A four-state model of the double occupancy of C5 in divinyl ketone, bounded by hand

Divinyl ketone, C₅H₆O, is the planar all-trans zigzag CH₂–CH–C(O)–CH–CH₂, numbered 1 to 5 in that order, with O6 on C3. Its chain bonds lie in the yz plane at ±30° to +y, with the even atoms towards +z, and all its angles are 120°. Its bonds, and their symmetric copies, are C1–C2 = 1.34, C2–C3 = 1.50, C3–O6 = 1.22 and C–H = 1.09 Å. Take the Coulomb Hamiltonian Ĥ of 6 π electrons (38 more are frozen) in 6 orbitals: π₁² π₂² π₃² of Hartree–Fock (RHF) in cc-pVDZ, and the 3 virtual π combinations closest to the STO-3G space. A is the double occupancy of C5, n↑n↓ in its atomic π orbital, averaged over its C₂v images. Atomic orbitals are the valence STO-3G functions, projected on the active orbitals and Löwdin-orthogonalized.

Keep only the RHF determinant Φ and the normalized parts π₂ π₃ → π₄ π₅ of ĤΦ, π₃ → π₄ of AΦ and π₃² → π₄² of ĤΦ. In that order, rounding defines a finite model. With rows separated by semicolons, the energy above Φ's, in 0.01 Eh, is
H = [0, 8, 0, 6; 8, 94, 4, −15; 0, 4, 36, 0; 6, −15, 0, 65],
and A = 0.19486 + 0.001B, with
B = [0, 97, 121, 38; 97, 121, 95, −44; 121, 95, 51, 130; 38, −44, 130, 28].
Enclose ⟨B⟩ in the lowest eigenvector ψ of H, whose eigenvalue is E₀. Bounds are rounded outwards.

The bounds on s² and 2sΔ, and the second proof's energy U, are rounded up before they are used. Widths and the percentage come from the printed numbers.

Without its first row and column, H has Gershgorin discs that start at 94 − 4 − 15 = 75, 36 − 4 = 32 and 65 − 15 = 50. By interlacing, its second eigenvalue is at least β = 32. The discs of B give −295 ≤ B ≤ 397. A trial vector with mean energy U and variance σ² is within an angle of ψ whose sine s obeys s² ≤ σ²/(σ² + (β − U)²). If B has mean b and variance Δ² in it, splitting ψ along and across it gives b − 2sΔ − s²(b + 295) ≤ ⟨B⟩ ≤ b + 2sΔ + s²(397 − b).

Φ itself has U = b = 0, σ² = 8² + 6² = 100 and Δ² = 97² + 121² + 38² = 25494. So s² ≤ 100/(100 + 32²) ≈ 0.0890, 2sΔ ≤ 95.3, and ⟨B⟩ lies in [−122, 131].

First-order perturbation theory gives (1, −8/94, 0/36, −6/65), and 20 times that rounds to v = (20, −2, 0, −2). Then v·v = 408, Hv = (−28, 2, −8, 20) and Bv = (−270, 1786, 1970, 792), so U = −604/408 ≈ −1.480392, σ² = 1252/408 − U² ≈ 0.87707, b = −10556/408 ≈ −25.873 and Δ² = 7770860/408 − b² ≈ 18380. So s² ≤ 0.87707/(0.87707 + 33.48²) ≈ 0.000782, 2sΔ ≤ 7.59, and ⟨B⟩ lies in [−34, −17].

Correcting each entry but the first by its residual over H_ii − U gives (20, −2 + 1/95.5, 8/37.5, −2 − 17/66.5), and 5 times that rounds to v = (100, −10, 1, −11). Then v·v = 10222, Hv = (−146, 29, −4, 35) and Bv = (−1267, 9069, 9771, 4062), so U = −15279/10222 ≈ −1.4947173, σ² = 23398/10222 − U² ≈ 0.054805, b = −252301/10222 ≈ −24.682 and Δ² = 195824335/10222 − b² ≈ 18550. So s² ≤ 0.054805/(0.054805 + 33.495²) ≈ 4.89×10⁻⁵, 2sΔ ≤ 1.91, and ⟨B⟩ lies in [−26.7, −22.7].

A second proof needs no gap. If H + λB − L is positive, its mean in ψ gives λ⟨B⟩ ≥ L − E₀ ≥ L − U, with U = −1.49471 from the last v. Each L is just under the lowest eigenvalue of H + λB, found numerically, at the best of 12 round λ of each sign. For λ = 0.002 and L = −1.54719 that matrix is [1.54719, 8.194, 0.242, 6.076; 8.194, 95.78919, 4.19, −15.088; 0.242, 4.19, 37.64919, 0.26; 6.076, −15.088, 0.26, 66.60319]. Eliminating from the last row up, exactly but shown rounded, leaves [0.992896, 9.570431, 0.218281; 9.570431, 92.371219, 4.248899; 0.218281, 4.248899, 37.648175], then [0.99163, 9.545796; 9.545796, 91.891697], and finally 0.99163 − 9.545796²/91.891697 ≈ 4×10⁻⁶. All pivots are positive, so ⟨B⟩ ≥ (−1.54719 + 1.49471)/0.002 = −26.24.

For λ = −0.002 and L = −1.44681 that matrix is [1.44681, 7.806, −0.242, 5.924; 7.806, 95.20481, 3.81, −14.912; −0.242, 3.81, 37.34481, −0.26; 5.924, −14.912, −0.26, 66.39081]. Eliminating from the last row up, exactly but shown rounded, leaves [0.918216, 9.136586, −0.2188; 9.136586, 91.855435, 3.751602; −0.2188, 3.751602, 37.343792], then [0.916934, 9.158567; 9.158567, 91.478544], and finally 0.916934 − 9.158567²/91.478544 ≈ 5×10⁻⁶. All pivots are positive, so ⟨B⟩ ≤ (−1.44681 + 1.49471)/(−0.002) = −23.95.

The second proof's interval is 1.7 times narrower than the first proof's best. Together they put ⟨B⟩ in [−26.24, −23.95], and this model's ⟨A⟩ in [0.16862, 0.17091]. Diagonalization (uncertified) gives E₀ = −1.49560, a second eigenvalue of 35.7 against β = 32, and ⟨B⟩ = −25.102, of whose size the width is 9.1%. With all ¹A₁ states of these orbitals, ⟨A⟩ would be 0.1238; the bounds cover neither the truncation nor the rounding.